The order of the levels of a Coulomb potential with delayed screening

In the continuum in three dimensions, H = −½∇² + V(r) in atomic units, with V(r) = −(1/r + 0.05)e^(−0.05r). A level's label starts with its number of radial nodes plus ℓ + 1. In what order do the lowest levels come, and how short a proof does each step have?

Bounds are rounded outwards (lower ones down, upper ones up), and each staircase's heights away from the curve that it bounds, sometimes with an extra margin. Gaps between levels come from the printed numbers.

At a fixed energy ε, w = √r times the radial function obeys w″ = Qw in the variable ln r, with Q = (ℓ + ½)² + 2r²(V − ε). By Sturm's theorem its zeros count the sector's levels below ε, and raising Q can only remove zeros. So a staircase above Q can prove that one level is below ε, and a staircase below Q that the next is above. The table lists consecutive levels from a validated integration, with the running number of states, not counting spin. It then gives the gap to the next level, between the middles of their intervals and relative to the lower one's binding energy, a separating ε, and the fewest steps found for the two staircases, with at most 60 each and round radii.

level | E between | states | gap | ε | steps
1s | −0.4983 and −0.4982 | 1 | 76% | −0.23 | 5 + 2
2p | −0.119891 and −0.119890 | 4 | 0.70% | – | none found
2s | −0.119057 and −0.119056 | 5 | 61% | −0.058 | 6 + 3
3d | −0.046726 and −0.046725 | 10 | 2.0% | – | none found
3p | −0.045771 and −0.045770 | 13 | 1.1% | – | none found
3s | −0.045267 and −0.045266 | 14 | 57% | −0.027 | 10 + 3
4f | −0.019325 and −0.019324 | 21 | 2.8% | – | none found
4d | −0.018783 and −0.018782 | 26 | 2.3% | – | none found
4p | −0.018360 and −0.018359 | 29 | – | – | –

On a step of height ±k², let a be k times its length in ln r. Then y = w′/w becomes k(y + k tanh a)/(k + y tanh a) for +k², and k(y − k tan a)/(k + y tan a) for −k². A finite first step starts w at y = k, and the last step adds a zero if it's entered with y < −k. A wall is an infinitely high step, which starts w at zero or ends the count. Each row gives the radius where a step ends, its height (proved in interval arithmetic), a, the new y and the zeros so far. The proof itself uses unrounded a and y.

For 1s < −0.23, Q = 0.25 + 0.46r² + (−2r − 0.1r²)e^(−0.05r), and a staircase above Q must give at least one zero:
r | height | a | y | zeros
0.41 | 0.26 | – | 0.5099 | 0
0.94 | −0.49 | 0.5808 | 0.03415 | 0
3.3 | −1.22 | 1.387 | −5.067 | 0
6.3 | 6.42 | 1.638 | 3.181 | 1
∞ | wall | – | – | 1

For 2p > −0.23, Q = 2.25 + 0.46r² + (−2r − 0.1r²)e^(−0.05r), and a staircase below Q must give no zeros:
r | height | a | y | zeros
20.5 | 0.0994 | – | 0.3153 | 0
∞ | 165.7759 | – | k ≈ 12.88 | 0

For 2s < −0.058, Q = 0.25 + 0.116r² + (−2r − 0.1r²)e^(−0.05r), and a staircase above Q must give at least two zeros:
r | height | a | y | zeros
0.46 | 0.26 | – | 0.5099 | 0
1 | −0.64 | 0.6212 | −0.04306 | 0
4.2 | −1.63 | 1.832 | 4.200 | 1
10.5 | −5.9 | 2.226 | −5.883 | 1
17.5 | 8.42 | 1.482 | 3.942 | 2
∞ | wall | – | – | 2

For 3d > −0.058, Q = 6.25 + 0.116r² + (−2r − 0.1r²)e^(−0.05r), and a staircase below Q must give no zeros:
r | height | a | y | zeros
3.5 | 0.76 | – | 0.8718 | 0
13.5 | −1.41 | 1.603 | −1.731 | 0
∞ | 4.36 | – | k ≈ 2.088 | 0

For 3s < −0.027, Q = 0.25 + 0.054r² + (−2r − 0.1r²)e^(−0.05r), and a staircase above Q must give at least three zeros:
r | height | a | y | zeros
0.33 | 0.3 | – | 0.5477 | 0
0.64 | −0.4 | 0.4189 | 0.1920 | 0
1.15 | −1 | 0.5860 | −0.4185 | 0
3.6 | −1.9 | 1.573 | 4.505 | 1
5 | −6.1 | 0.8113 | 0.6516 | 1
7.2 | −8.1 | 1.038 | −3.006 | 1
17.5 | −10.5 | 2.878 | −1.704 | 2
21.5 | −5.2 | 0.4694 | −4.607 | 2
29 | 12.4 | 1.054 | 74.76 | 3
∞ | wall | – | – | 3

For 4f > −0.027, Q = 12.25 + 0.054r² + (−2r − 0.1r²)e^(−0.05r), and a staircase below Q must give no zeros:
r | height | a | y | zeros
6.9 | 1.67 | – | 1.292 | 0
20.5 | −1.06 | 1.121 | −0.2335 | 0
∞ | 5.15 | – | k ≈ 2.269 | 0